Barta's bound for the Heisenberg model on an 11-site fragment of the simple cubic lattice

For 11 spins 1/2, H = Σ Sᵢ·Sⱼ over 14 bonds: 1–3, 2–3, 2–6, 3–4, 3–8, 4–10, 5–6, 5–7, 6–8, 7–8, 8–9, 8–10, 9–11, 10–11. Bound the lowest energy E with total Sᶻ = 1/2, and the step from E to the lowest energy with Sᶻ = 3/2.

Bounds are rounded outwards (lower ones down, upper ones up) unless marked “about”. Errors and the step's range come from the printed bounds.

Rotating the sublattice {3,6,7,9,10} by π about z (Marshall) makes every exchange element −1/2, so E ≥ min Hψ/ψ for any ψ > 0 on the 462 configurations with 5 spins down. By Lieb–Mattis the ground state has spin (6 − 5)/2 = 1/2, so E is its energy. If a counts antiparallel bonds, ψ = 1 has Hψ/ψ = 3.5 − a. As a is at most 14 and averages 14×2×5×6/(11×10) = 84/11, −10.5 ≤ E ≤ −4.136.

Take ψ = tᵃ with t = 1.3. Exchanging an antiparallel bond's spins adds −½t^(the change in a) to the diagonal energy. The worst configuration at each a:
a | configurations | down spins of the worst | Hψ/ψ
14 | 1 | {3,6,7,9,10} | −3.5 − ½(2t⁻² + 5t⁻³ + 2t⁻⁴ + 2t⁻⁵ + 2t⁻⁶ + t⁻⁷) ≥ −6.136
13 | 1 | {2,4,5,8,11} | −3 − ½(4t⁻² + 4t⁻³ + 3t⁻⁵ + 2t⁻⁶) ≥ −5.705
12 | 6 | {3,5,6,9,10} | −2.5 − ½(t² + t⁻¹ + 2t⁻² + 4t⁻³ + 3t⁻⁴ + t⁻⁵) ≥ −5.892
11 | 15 | {2,3,5,9,10} | −2 − ½(t + 1 + 4t⁻¹ + 3t⁻² + 2t⁻³) ≥ −6.032
10 | 36 | {3,5,8,9,10} | −1.5 − ½(t² + t + 2 + 4t⁻¹ + 2t⁻²) ≥ −6.126
9 | 69 | {3,6,7,8,10} | −1 − ½(t⁵ + t + 1 + 4t⁻¹ + 2t⁻²) ≥ −6.137
8 | 110 | {3,6,7,8,9} | −0.5 − ½(t⁶ + t² + 2 + 3t⁻¹ + t⁻²) ≥ −6.209
7 | 109 | {6…10} | −½(t⁷ + 2t + 2 + 2t⁻¹) ≥ −6.207
6 | 75 | {1,3,7,8,9} | 0.5 − ½(2t⁴ + 4t²) ≥ −5.737
5 | 30 | {2,5,6,9,11} | 1 − ½(2t⁴ + 2t³ + t²) ≥ −4.899
4 | 10 | {5…9} | 1.5 − ½(t⁵ + t⁴ + t³ + t²) ≥ −3.729
So E ≥ −6.209. Raising t worsens the row a = 8, and lowering it a = 14. Numerically, those values of a hold 12% and 19% of the true state's weight.

For comparison, H is the sum of the stars of 2, 3 and 4 bonds around {3,6,7,9,10}, with the minima −(2 + 2)/4, −(3 + 2)/4 and −(4 + 2)/4, so E ≥ −2×1 − 2×1.25 − 1.5 = −6.

The eigenvector certifies −5.49736 ≤ E ≤ −5.49735. Barta's and Rayleigh's bounds, each optimized, with parameters counted after symmetry and errors relative to that upper end:
  tᵃ (1 parameter): −6.165 (12%) and −5.203 (5.4%)
  a factor per bond and site (14 parameters): −5.872 (6.8%) and −5.412 (1.6%)
  + pairs at distance 2 (25 parameters, 0.1 s): −5.689 (3.5%) and −5.471 (0.48%)
  + all pairs (30 parameters): −5.666 (3.1%) and −5.483 (0.26%)
Rayleigh's best t is about 1.412, and at its unrounded value Barta's bound is about −8.7.

With 4 spins down, such functions give [−5.079, −4.852]. So by them alone the step lies between −5.079 + 5.483 = 0.404 and −4.852 + 5.666 = 0.814. That sector's eigenvector certifies [−4.87163, −4.87162], and the two eigenvectors narrow the difference to [0.62572, 0.62574].